Exactly solvable pieces for the spin-1/2 Heisenberg model on a bond-depleted checkerboard lattice, J = (1, −1/4)

Spins 1/2 sit on an infinite checkerboard lattice with 1/3 of its bonds removed. Its 2D cell has four sites (A1 to A4), and A4(−1,0) is A4 shifted by (−1,0) cells. Each cell's eight bonds form two symmetry classes:
class 1, J₁ = 1: A1–A2, A1–A3, A2–A4, A3–A4 (making squares)
class 2, J₂ = −1/4: A1–A4(−1,0), A1–A4(0,1), A2–A3(−1,0), A2–A3(0,−1) (making chains)
H = Σ J Sᵢ·Sⱼ counts each bond once, with ħ = 1. Bound the ground-state energy per site, e.

Decimal bounds are rounded outwards (lower ones down, upper ones up). Gaps and percentages come from the printed numbers.

Let cₖ be the mean of ⟨S·S⟩ over class k. The classes have 1 and 1 bonds per site, so e = c₁ − (1/4)c₂. An operator inequality on a small piece, averaged over its symmetry copies, constrains c₁ and c₂ in any state. Minimizing e under such constraints gives a lower bound. A piece's sites are numbered as listed, and a sum of spins shares its letter with its quantum number.

Single bonds allow −3/4 ≤ c₁, c₂ ≤ 1/4, so e ≥ −13/16, with the optimum c = (−3/4, 1/4).

Stars.
(a) On the two-arm star {A1, A2, A3}, K = S₂+S₃ and T = S₁+K give S₁·K = (1/2)T(T+1) − (1/2)K(K+1) − 3/8, with minimum −1 at (K, T) = (1, 1/2) (next 0 at (0, 1/2), then 1/2 at (1, 3/2)). Its two bonds of class 1 give 2c₁ ≥ −1, which the last optimum's −3/2 violates.
By c₂ ≤ 1/4 and (a), e = (1/4)(−c₂) + (1/2)(2c₁) ≥ −1/16 − 1/2 = −9/16, now at c = (−1/2, 1/4).

Complete multipartite pieces.
(b) On the square {A1, A4, A2, A3} (opposite corners first), K = S₁+S₂, L = S₃+S₄ and T = K+L give K·L = (1/2)T(T+1) − (1/2)L(L+1) − (1/2)K(K+1), with minimum −2 at (K, L, T) = (1, 1, 0) (next −1 at (1, 1, 1)). Its four bonds of class 1 give 4c₁ ≥ −2, which the last optimum's −2 just meets.
They gain nothing, as c = (−1/2, 1/4) still satisfies both inequalities kept for these pieces. The other is 2c₁ + 2c₂ ≥ −2, from equal weights on the square {A1, A2(0,1), A3, A4(0,1)} (opposite corners first).

Trial states give upper bounds.
Put A2 and A3 down and A1 and A4 up in every cell. Then 4 of 4 and 0 of 4 bonds are antiparallel, so c = (−1/4, 1/4) and e ≤ −5/16 = −0.3125.
Or isolate the square {A1, A4, A2, A3}, repeated in every cell. Rotation-averaged ground states make all other bonds vanish. On {A1, A4, A2, A3}, the levels are those of (b). So e ≤ (−2)/4 = −1/2 = −0.5.

Each row keeps the pieces above it, except in the last column. Gaps run from the exact fractions above to the −1/2 of the product of pieces, relative to its magnitude.
pieces added | inequalities kept for these pieces (the strongest for each left side) | e ≥ | gap | e ≥ from these and single bonds
single bonds | 4 | −0.8125 | 63% | −0.8125
stars | 5 | −0.5625 | 13% | −0.5625
complete multipartite pieces | 2 | −0.5625 | 13% | −0.5625
The last column also rests on:
  for complete multipartite pieces, e = (1/4)(−c₂) + (1/4)(4c₁) ≥ −1/16 − 1/2 = −9/16
Of the inequalities kept in all rows together, four aren't printed above, as no bound in the table needs them.

So −0.5625 ≤ e ≤ −0.5000. The product of pieces, with c = (−1/2, 0), leaves slack 1/4 in c₂ ≤ 1/4 and 0 in (a). Multiplied by 1/4 and 1/2, that is 100% and 0% of the gap of 1/16. With e ≤ −1/2, single bonds and the lettered inequalities force −0.500 ≤ c₁ ≤ −0.437; c₂ ≥ 0.000. Separable pairs have c₁ ≥ −1/4, so there are entangled bonds in class 1.